Ten spin-polarized fermions on Haldane's sphere at 2l = 27 with Gaussian repulsion in graphene's n = 1 level

N = 10 spin-polarized fermions share the 28 orbitals of one Landau level on a sphere, a finite shell with l = 27/2. That is the value 2l = (5/2) N + 2 of the conjugate Read–Rezayi ν = 2/5 state. With n_m the number of pairs of angular momentum 2l − m (m odd), and Haldane's pseudopotentials V_m as coefficients,
H = 0.668 n₁ + 0.5 n₃ + 0.379 n₅ + 0.292 n₇ + 0.228 n₉ + 0.181 n₁₁ + 0.147 n₁₃ + 0.122 n₁₅ + 0.103 n₁₇ + 0.09 n₁₉ + 0.081 n₂₁ + 0.074 n₂₃ + 0.07 n₂₅ + 0.069 n₂₇.
These are the rounded values for exp(−r²/18) in graphene's n = 1 level (equal parts of n = 0 and n = 1), with r the chord in magnetic lengths ℓ and radius √13. There is no neutralizing background. Bound the ground-state energy E.

Bounds are rounded outwards (lower ones down, upper ones up), and the certificate's constant down. Gaps come from the printed numbers.

The 14 numbers n_m ≥ 0 sum to 45. Spread evenly over the pair states they give 13.867, the mean energy of all 1.3×10⁷ states. The occupations 1100000000011111100000000011 of the L_z orbitals give E ≤ 12.600. An unrestricted determinant (0.5 s) gives E ≤ 12.468. The best vector in 246,448 occupation states (33 s) gives E ≤ 12.227. Gaps to the best upper bound are given as shares of the 1.640 gained below that mean.

Minimizing ⟨H⟩ over mean n_m, under conditions that every state obeys, bounds E from below. The rank-k density multipole has the square G_k = 10 + 2 Σ R_k(m) n_m ≥ 0, where the 6j symbol in R_k(m) = 28(−1)^m{27/2 27/2 27−m; 27/2 27/2 k} makes it a polynomial in x = (27 − m)(28 − m)/391.5 − 1: R₁ = x, R₂ = (783 x² + 2 x − 261)/520.
With G₁ alone, the minimum 10.481 has n₇ = 45/13 and n₉ = 540/13, where R₁ ≈ 0.073, −0.126 and G₁ = 0. Dually, with rounded multipliers, every V_m ≥ 0.2686 + 0.3212 R₁, and Σ R_k n_m ≥ −5, so E ≥ 45·0.2686 − 5·0.3212 ≥ 10.481.
With G₁ and G₂ alone, the minimum 11.970 has n₅ ≈ 13.32, n₇ ≈ 21.24 and n₂₇ ≈ 10.44, where R₂ ≈ −0.372, −0.494, 1.000 and G₁ = G₂ = 0. Dually, again with rounded multipliers, every V_m ≥ 0.3148 + 0.3425 R₁ + 0.0967 R₂, so E ≥ 45·0.3148 − 5·0.4392 ≥ 11.970.
With G₁, …, G₃ alone, the minimum 12.170 has n₃ ≈ 3.73, n₅ ≈ 21.09, n₁₃ ≈ 5.31 and n₁₇ ≈ 14.87, where R₃ ≈ −0.424, −0.384, 0.449, 0.154 and G₁ = G₂ = G₃ = 0.
With G₁, …, G₄ alone, the minimum 12.173 has n₃ ≈ 5.11, n₅ ≈ 18.10, n₁₁ ≈ 6.93, n₁₇ ≈ 14.06 and n₂₅ ≈ 0.803, where R₄ ≈ −0.359, 0.071, 0.075, −0.401, 0.850 and G₁ = G₂ = G₃ = G₄ = 0.
Each row gives the bound, and the multipole that its minimum violates most, both from unrounded n_m.
conditions | E ≥ | gap | worst multipole | time
G_k, k ≤ 1 | 10.481 | 106% | G₂ = −33 | <1 ms
G_k, k ≤ 2 | 11.970 | 16% | G₁₇ = −26 | 1 ms
G_k, k ≤ 3 | 12.170 | 3.5% | G₁₅ = −8.8 | 2 ms
G_k, k ≤ 4 | 12.173 | 3.3% | G₁₅ = −7.5 | 2 ms
G_k, k ≤ 5 | 12.173 | 3.3% | G₁₅ = −7.5 | 2 ms
G_k, k ≤ 6 | 12.173 | 3.3% | G₁₅ = −7.5 | 3 ms
G_k, k ≤ 8 | 12.173 | 3.3% | G₁₅ = −7.5 | 3 ms
G_k, k ≤ 10 | 12.174 | 3.2% | G₁₅ = −7.1 | 4 ms
G_k, k ≤ 12 | 12.174 | 3.2% | G₁₅ = −7.2 | 5 ms
G_k, k ≤ 16 | 12.178 | 3.0% | all ≥ 0 | 10 ms
Onsager's choice, subtracting the potential's own multipole expansion, gives 12.167 (gap 3.7%).

A rounded certificate for the full linear program subtracts
0.1791 G₁ + 0.0588 G₂ + 0.0093 G₃ + 0.0001 G₄ + 0.0003 G₁₄ + 0.001 G₁₅ + 0.0003 G₁₆
from H, leaving the constant −2.48900 and pair energies ≥ 0.32583. So E ≥ 45·0.32583 − 2.48900 ≥ 12.173. The best trial state's excess of 0.054 over that sits, by unrounded values, in G₂ (33%), G₃ (31%), G₁₅ (10%), n₂₁ (5%) and G₁₆ (3%), with the other 18% in smaller terms. The unrounded certificate, which isn't printed, proves the stronger 12.178.

For cubic O, O†O + OO† has no three-body part, so it constrains the n_m too. Its positivity for O = a†a†a† (T1: 36 blocks up to 5×5, 70 ms) gives 12.179 (gap 2.9%). Adding O = a†a†a (T2: 40 blocks up to 14×14, 0.2 s) gives 12.214 (gap 0.79%). In all, 12.214 ≤ E ≤ 12.227, with the lower bound from the run with T2, whose own certificate isn't printed.

The mean n_m for m ≤ 19 at each optimum, and the structure factor from all the unrounded n_m (uncertified):
m | x | spread evenly | linear program | + T1, T2 | best trial
1 | 0.79 | 6.31 | 0 | 0.34 | 0.11
3 | 0.53 | 5.83 | 5.41 | 8.32 | 9.54
5 | 0.29 | 5.36 | 16.77 | 8.07 | 7.00
7 | 0.07 | 4.88 | 1.84 | 5.49 | 4.70
9 | −0.13 | 4.40 | 0 | 3.82 | 4.03
11 | −0.31 | 3.93 | 4.63 | 3.30 | 3.99
13 | −0.46 | 3.45 | 1.49 | 3.27 | 3.80
15 | −0.60 | 2.98 | 3.17 | 3.35 | 3.37
17 | −0.72 | 2.50 | 6.53 | 3.23 | 2.79
19 | −0.82 | 2.02 | 5.16 | 2.56 | 2.19
G_k/10 for k = 1, …, 12, linear program: 0, 0, 0, 0, 2.83, 1.42, 0.77, 0.46, 0.28, 1.93, 1.36, 0.61.
+ T1, T2: 0.00, 0.02, 0.12, 0.67, 1.58, 1.32, 1.17, 1.03, 0.88, 0.80, 0.68, 0.58.
Best trial: 0.00, 0.03, 0.18, 0.61, 1.31, 1.54, 1.34, 1.08, 0.87, 0.70, 0.58, 0.51.

Adding ⟨H⟩ ≤ 12.228 (just above the upper bound) and extremizing each quantity proves that every ground state has ⟨n₁⟩ ≤ 1.73, 4.94 ≤ ⟨n₃⟩ ≤ 10.79, 8.56 ≤ ⟨G₆⟩ ≤ 21.89 and G₁ ≤ 0.0734. As L(L + 1) = 195.75 G₁, its angular momentum is L ≤ 3, out of a possible 90.